Local energies for the transverse-field Ising model on a graph of five sites and five bonds

The bonds ⟨ij⟩ are 1–2, 2–3, 2–4, 3–4, 4–5. With Pauli matrices, H = Σ J ZᵢZⱼ − Σ h Xᵢ. Enclose the lowest eigenvalue E₀ for
  J = −2; h = 3

Bounds are rounded outwards (lower ones down, upper ones up). Percentages come from the rounded numbers as printed.

No off-diagonal element is positive, so by Perron–Frobenius some ground state is nonnegative and has every symmetry. Up to the site permutation (1 5)(2 4), and flipping all spins, the amplitudes (with their weights) are ψ₁ on ↑↑↑↑↑ (2), ψ₂ on ↓↑↑↑↑ (4), ψ₃ on ↑↓↑↑↑ (4), ψ₄ on ↑↑↓↑↑ (2), ψ₅ on ↓↓↑↑↑ (4), ψ₆ on ↓↑↓↑↑ (4), ψ₇ on ↓↑↑↓↑ (4), ψ₈ on ↓↑↑↑↓ (2), ψ₉ on ↑↓↓↑↑ (4), ψ₁₀ on ↑↓↑↓↑ (2). The weight w counts the configurations that share an amplitude. H is symmetric for the squared norm Σ wψ², and ⟨H⟩ = Σ wψ(Hψ)/Σ wψ². On the amplitudes, H acts as
  (Hψ)₁ = −10ψ₁ − 6ψ₂ − 6ψ₃ − 3ψ₄
  (Hψ)₂ = −3ψ₁ − 6ψ₂ − 3ψ₅ − 3ψ₆ − 3ψ₇ − 3ψ₈
  (Hψ)₃ = −3ψ₁ + 2ψ₃ − 3ψ₅ − 3ψ₇ − 3ψ₉ − 3ψ₁₀
  (Hψ)₄ = −3ψ₁ − 2ψ₄ − 6ψ₆ − 6ψ₉
  (Hψ)₅ = −3ψ₂ − 3ψ₃ − 5ψ₅ − 3ψ₆ − 3ψ₉
  (Hψ)₆ = −3ψ₂ − 3ψ₄ − 3ψ₅ + 2ψ₆ − 3ψ₇ − 3ψ₁₀
  (Hψ)₇ = −3ψ₂ − 3ψ₃ − 3ψ₆ + 3ψ₇ − 3ψ₉
  (Hψ)₈ = −6ψ₂ − 2ψ₈ − 6ψ₉ − 3ψ₁₀
  (Hψ)₉ = −3ψ₃ − 3ψ₄ − 3ψ₅ − 3ψ₇ − 3ψ₈ + 2ψ₉
  (Hψ)₁₀ = −6ψ₃ − 6ψ₆ − 3ψ₈ + 6ψ₁₀
The row sums are −25, −21, −13, −17, −17, −13, −9, −17, −13, −9, so E₀ ≥ −25 (Gershgorin).

For any positive ψ, the lowest level is a weighted average of the entry-by-entry ratios Hψ/ψ, as the overlap of ψ with that nonnegative ground state shows. So the least ratio is a lower bound (Barta), while ⟨H⟩ is an upper bound. ψ = (5, 4, 2, 3, 3, 2, 2, 3, 2, 2) gives Hψ = (−95, −69, −38, −45, −45, −38, −24, −48, −35, −21), with ratios −19, −17.25, −19, −15, −15, −19, −12, −16, −17.5, −10.5. The least gives E₀ ≥ −19, and ⟨H⟩ = (−950 − 1104 − 304 − 270 − 540 − 304 − 192 − 288 − 280 − 84)/(50 + 64 + 16 + 18 + 36 + 16 + 16 + 18 + 16 + 8) = −2158/129 ≤ −16.7286.

ψ = (20, 13, 7, 9, 8, 7, 5, 9, 6, 5) gives Hψ = (−347, −225, −118, −156, −139, −106, −84, −147, −102, −81), with ratios of about −17.35, −17.31, −16.86, −17.33, −17.375, −15.14, −16.8, −16.33, −17, −16.2. The least gives E₀ ≥ −139/8 = −17.375, and ⟨H⟩ = (−13880 − 11700 − 3304 − 2808 − 4448 − 2968 − 1680 − 2646 − 2448 − 810)/(800 + 676 + 196 + 162 + 256 + 196 + 100 + 162 + 144 + 50) = −7782/457 ≤ −17.0284.

Hence −17.375 ≤ E₀ ≤ −17.0284, a gap of 4.9% of the trial energy's depth below the best unsymmetrized configuration (at −10). Numerically (uncertified) E₀ ≈ −17.0528, so the lower bound has 93% of the slack.